The band edge of a layered potential

(a) A particle on the line has H = −d²/dx² + V (ħ²/2m = 1). V is periodic, and each period has layers of widths w = (1, 1/4, 1/2) and heights h = (0, 16, 3). Enclose the bottom E₀ of the spectrum.
(b) As in (a), with h = (0, 16, 8).

Bounds are rounded outwards (lower ones down, upper ones up), the free gap is rounded down, and the rank-one test's sum is rounded up. Percentages come from the rounded numbers as printed.

(a) The bottom belongs to a periodic function, and H ≥ V + W′ − W² for any W. The mean of V is μ = (4 + 3/2)/(7/4) = 22/7, an upper bound. With W′ = μ − V, W passes the interfaces at 0, 22/7, −1/14, 0 plus a constant, so centring it gives E₀ ≥ 22/7 − (45/28)² = 439/784 > 0.559.

On one period −d²/dx² ≥ Δ(1 − |1⟩⟨1|), with Δ ≤ 4π²/(Σw)², the free gap, and |1⟩ the normalized constant. By Cauchy–Schwarz, H ≥ E if E < Δ and Σw/(h + Δ − E) ≤ Σw/Δ. Here 64π²/49 > 25/2 = Δ, and E = 9/5 passes the rank-one test: 10/107 + 5/534 + 5/137 ≤ 0.13932 ≤ 7/50. So E₀ ≥ 9/5 = 1.8.

For an upper bound let g be periodic with mean zero and g″ = V − μ, so that ∫Vg = −∫g′². At depth t in each layer, the first-order correction is
  g = 33/224 + 31t/28 − 11t²/7: ∫g′² = 349/336, ∫g² = 47447/752640
  g = −71/224 − 57t/28 + 45t²/7: ∫g′² = 117/448, ∫g² = 9697/200704
  g = −95/224 + 33t/28 − t²/14: ∫g′² = 439/672, ∫g² = 34283/1505280
In all ∫g′² = 125/64, ∫g² = 2747/20480 and ∫(V − μ)g² = 7523/17920. So 1 + (3/4)g gives E₀ ≤ 22/7 + (−1875/1024 + 67707/286720)/(7/4 + 24723/327680) < 2.270.

So 1.800 ≤ E₀ ≤ 2.270, a gap of 53% of the depth below V's mean (0.884). Numerically (uncertified) E₀ ≈ 2.2588. On the same scale the lower bounds 0.559 and 1.800 miss it by 192% and 52%, and the upper bounds 3.143 and 2.270 by 100% and 1.3%.

(b) The mean of V is μ = (4 + 4)/(7/4) = 32/7, an upper bound. With W′ = μ − V, W passes the interfaces at 0, 32/7, 12/7, 0 plus a constant, so centring it gives E₀ ≥ 32/7 − (16/7)² = −32/49 > −0.654, no better than min V.

Here 64π²/49 > 25/2 = Δ, and E = 8/3 passes the rank-one test: 6/59 + 3/310 + 3/107 ≤ 0.13941 ≤ 7/50. So E₀ ≥ 8/3 > 2.666.

At depth t in each layer, the first-order correction is
  g = 1/28 + 2t − 16t²/7: ∫g′² = 268/147, ∫g² = 1303/11760
  g = −1/4 − 18t/7 + 40t²/7: ∫g′² = 73/147, ∫g² = 499/9408
  g = −15/28 + 2t/7 + 12t²/7: ∫g′² = 38/49, ∫g² = 221/3360
In all ∫g′² = 65/21, ∫g² = 1543/6720 and ∫(V − μ)g² = 239/735. So 1 + (3/4)g gives E₀ ≤ 32/7 + (−325/112 + 717/3920)/(7/4 + 4629/35840) < 3.125.

So 2.666 ≤ E₀ ≤ 3.125, a gap of 31% of the depth below V's mean (1.47). Numerically (uncertified) E₀ ≈ 3.0997. On the same scale the lower bounds −0.654 and 2.666 miss it by 255% and 30%, and the upper bounds 4.572 and 3.125 by 100% and 1.7%.